Testing twelve moments of four fermion modes

The c are fermion operators, and n = c†c. Does any state have these means?
  (a) ⟨n₁⟩ = 0.55, ⟨n₂⟩ = 0.45, ⟨n₃⟩ = 0.4, ⟨n₄⟩ = 0.3, ⟨n₁n₂⟩ = 0.25, ⟨n₂n₃⟩ = 0.2, ⟨n₃n₄⟩ = 0.05, ⟨c†₁c₃⟩ = −0.35, ⟨c†₂c₄⟩ = −0.15, ⟨n₂c†₁c₃⟩ = −0.1, ⟨n₃c†₂c₄⟩ = 0.2, ⟨c†₁c†₂c₄c₃⟩ = 0.05
  (b) ⟨n₁⟩ = 0.5, ⟨n₂⟩ = 0.2, ⟨n₃⟩ = 0.4, ⟨n₄⟩ = 0.9, ⟨n₁n₂⟩ = 0.1, ⟨n₂n₃⟩ = 0, ⟨n₃n₄⟩ = 0.4, ⟨c†₁c₃⟩ = 0.4, ⟨c†₂c₄⟩ = −0.2, ⟨n₂c†₁c₃⟩ = 0, ⟨n₃c†₂c₄⟩ = 0, ⟨c†₁c†₂c₄c₃⟩ = −0.2
  (c) ⟨n₁⟩ = 0.42, ⟨n₂⟩ = 0.82, ⟨n₃⟩ = 0.48, ⟨n₄⟩ = 0.28, ⟨n₁n₂⟩ = 0.32, ⟨n₂n₃⟩ = 0.32, ⟨n₃n₄⟩ = 0.08, ⟨c†₁c₃⟩ = −0.28, ⟨c†₂c₄⟩ = −0.08, ⟨n₂c†₁c₃⟩ = −0.32, ⟨n₃c†₂c₄⟩ = −0.16, ⟨c†₁c†₂c₄c₃⟩ = 0.16
  (d) ⟨n₁⟩ = 0.45, ⟨n₂⟩ = 0.7, ⟨n₃⟩ = 0.3, ⟨n₄⟩ = 0.55, ⟨n₁n₂⟩ = 0.2, ⟨n₂n₃⟩ = 0.05, ⟨n₃n₄⟩ = 0.05, ⟨c†₁c₃⟩ = 0.05, ⟨c†₂c₄⟩ = 0.05, ⟨n₂c†₁c₃⟩ = 0.1, ⟨n₃c†₂c₄⟩ = −0.05, ⟨c†₁c†₂c₄c₃⟩ = 0

(a) For A = x₁·c†₁c†₂ + x₂·c†₂c†₃ + x₃·c†₃c†₄ with real x, every state has ⟨A†A⟩ = xᵀMx ≥ 0 (the Q condition). Here Mᵢⱼ is the real part of ⟨Oᵢ†Oⱼ⟩, for the operators O in A. The given means are real, so the adjoint of each operator has the same mean:
  M₁₁ = 1 − ⟨n₁⟩ − ⟨n₂⟩ + ⟨n₁n₂⟩; M₁₂ = ⟨c†₁c₃⟩ − ⟨n₂c†₁c₃⟩; M₁₃ = ⟨c†₁c†₂c₄c₃⟩
  M₂₂ = 1 − ⟨n₂⟩ − ⟨n₃⟩ + ⟨n₂n₃⟩; M₂₃ = ⟨c†₂c₄⟩ − ⟨n₃c†₂c₄⟩
  M₃₃ = 1 − ⟨n₃⟩ − ⟨n₄⟩ + ⟨n₃n₄⟩
With the given numbers, M = [[0.25, −0.25, 0.05], [−0.25, 0.35, −0.35], [0.05, −0.35, 0.35]]. No principal 2 × 2 minor is negative. Completing squares,
  20xᵀMx = (1/5)(5x₁ − 5x₂ + x₃)² + 2(x₂ − 3x₃)² − (56/5)x₃².

The squared forms are independent, so a negative coefficient makes xᵀMx negative for some x, and no state has these means. For example, A = c†₁c†₂ + c†₂c†₃ + c†₃c†₄ demands 3 − ⟨n₁⟩ − 2⟨n₂⟩ − 2⟨n₃⟩ − ⟨n₄⟩ + 2⟨c†₁c₃⟩ + 2⟨c†₂c₄⟩ + ⟨n₁n₂⟩ + ⟨n₂n₃⟩ + ⟨n₃n₄⟩ − 2⟨n₂c†₁c₃⟩ − 2⟨n₃c†₂c₄⟩ + 2⟨c†₁c†₂c₄c₃⟩ ≥ 0, but 3 − 0.55 − 2·0.45 − 2·0.4 − 0.3 + 2·(−0.35) + 2·(−0.15) + 0.25 + 0.2 + 0.05 − 2·(−0.1) − 2·0.2 + 2·0.05 = −0.15.

(b) With the given numbers, M = [[0.4, 0.4, −0.2], [0.4, 0.4, −0.2], [−0.2, −0.2, 0.1]]. Completing squares,
  10xᵀMx = (−2x₁ − 2x₂ + x₃)².

No square has a negative coefficient, which proves nothing by itself. But the means are those of −|1100⟩ + 2|1001⟩ − |0101⟩ + 2|0011⟩ (created in the order of the modes), of squared norm 10.

(c) With the given numbers, M = [[0.08, 0.04, 0.16], [0.04, 0.02, 0.08], [0.16, 0.08, 0.32]]. Completing squares,
  50xᵀMx = (2x₁ + x₂ + 4x₃)².

The means pass, and are those of 4|1100⟩ + 2|1010⟩ + |1001⟩ + 4|0110⟩ + 3|0101⟩ + 2|0011⟩, of squared norm 50.

(d) With the given numbers, M = [[0.05, −0.05, 0], [−0.05, 0.05, 0.1], [0, 0.1, 0.2]]. Completing squares,
  20xᵀMx = (x₁ − x₂)² + (x₂ + 2x₃)² − x₂².

No state has these means: A = c†₁c†₂ + 2c†₂c†₃ − c†₃c†₄ demands 6 − ⟨n₁⟩ − 5⟨n₂⟩ − 5⟨n₃⟩ − ⟨n₄⟩ + 4⟨c†₁c₃⟩ − 4⟨c†₂c₄⟩ + ⟨n₁n₂⟩ + 4⟨n₂n₃⟩ + ⟨n₃n₄⟩ − 4⟨n₂c†₁c₃⟩ + 4⟨n₃c†₂c₄⟩ − 2⟨c†₁c†₂c₄c₃⟩ ≥ 0, but 6 − 0.45 − 5·0.7 − 5·0.3 − 0.55 + 4·0.05 − 4·0.05 + 0.2 + 4·0.05 + 0.05 − 4·0.1 + 4·(−0.05) = −0.15.